Casimir bounds for Cu₆Ni₂ as a hexagonal bipyramid

Sites 1…6 are Cu²⁺ (s = 1/2); sites 7, 8 are Ni²⁺ (s = 1). H = Σ J Sᵢ·Sⱼ over 18 bonds (model values, cm⁻¹):
J = 40 on 1–7, 1–8, 2–7, 2–8, 3–7, 3–8, 4–7, 4–8, 5–7, 5–8, 6–7, 6–8
J = 20 on 1–2, 1–6, 2–3, 3–4, 4–5, 5–6
Bound E₀, the lowest of its 576 energies, by splitting H into solvable pieces.

Bounds are rounded outwards (lower ones down, upper ones up). Gaps come from the printed bounds.

If H is a sum of pieces, E₀ is at least the sum of their lowest eigenvalues. S(A) sums the spins on the sites A, so S(A)² = Σ s(s+1) + 2Σ Sᵢ·Sⱼ. Two such spins of sizes a and b, coupled to c (written a ⊗ b → c), have S(A)·S(B) = [c(c+1) − a(a+1) − b(b+1)]/2. Images are under the 24 symmetries generated by (2 6)(3 5), (7 8) and (1 2 3 4 5 6).

Minimizing each bond, E₀ ≥ −6×20×(1/2)×(1/2 + 1) − 12×40×(1/2)×(1 + 1) = −570. That would need S₇·S(1…6) = −6×1 = −6, below its minimum −4.

A star is a site with some of its neighbours. A linear program shares the couplings among stars:
  30 S₇·S(1…6) ≥ −30×1×(3 + 1) = −120; likewise S₈·S(1…6)
  10 S₁·S(2,6,7,8) ≥ −10×(1/2)×(3 + 1) = −20 [6 images]
Pairs in several pieces get their full J: 2×10 = 20 on 1–2; 30 + 10 = 40 on 1–7 (and pairs equivalent by symmetry). So E₀ ≥ −2×120 − 6×20 = −360. Triangles such as S(1,2,7)² gain nothing. Bicliques such as S(7,8)·S(1…6) gain nothing.

S(A)², S(B)² and S(A)·S(B) commute, so mixed pieces are solvable too, bonded or not:
  40 S₇·S(1…6) + 5 S(1…6)² is least at 1 ⊗ 3 → 2: 40×(−4) + 5×12 = −100 [2 images]
  −20 S₁·S₃ ≥ −20×(1/2)×(1/2) = −5; likewise S₁·S₅, S₂·S₄, S₂·S₆, S₃·S₅ and S₄·S₆
  −20 S₁·S₄ ≥ −20×(1/2)×(1/2) = −5; likewise S₂·S₅ and S₃·S₆
Pairs in several pieces get their full J: 2×10 = 20 on 1–2; 2×10 − 20 = 0 on 1–3, 1–4 (and pairs equivalent by symmetry). Subtract the squares' s(s+1) terms, 60×0.75 = 45. So E₀ ≥ −2×100 − 6×5 − 3×5 − 45 = −290.

Any state's mean energy bounds E₀ from above. A collinear state with 7, 8 down frustrates 1–2, 1–6, 2–3, 3–4, 4–5, 5–6 and gives −12×20 + 6×5 = −210. In a coupled state Sᵢ acts as gᵢS(A) (projection theorem), with g = 1 at first. Joining A to B adds the energy K times the product S(A)·S(B), where K = Σ J gᵢgⱼ over the bonds between them:
  Align S(1…6) to 3: g = 1/6, inner bonds 6×20×0.25 = 30.
  Align S(7,8) to 2: g = 1/2.
  S(1…6) with S(7,8), 3 ⊗ 2 → 1: product (2 − 12 − 6)/2 = −8, K = 12×40×(1/6)×(1/2) = 40, energy −320.
So E₀ ≤ 30 − 320 = −290, with S = 1.

method | certified E₀ | relative gap to −290.00
18 bonds | ≥ −570.00 | 96.6%
+ 180 stars | ≥ −360.00 | 24%
+ 12 triangles | ≥ −360.00 | 24%
+ 75 bicliques | ≥ −360.00 | 24%
11 pieces as above | ≥ −290.00 | 0
SDP, ⟨O†O⟩ ≥ 0 for O linear in the spins (5 moments, <0.1 s) | ≥ −497.88 | 72%
SDP, O quadratic (30 moments, <0.1 s) | ≥ −290.001 | <0.001%
collinear | ≤ −210.00 | 28%
coupled | ≤ −290.00 | 0

The bounds meet: E₀ = −290 cm⁻¹ exactly, and the coupled state minimizes every piece of the last split at once.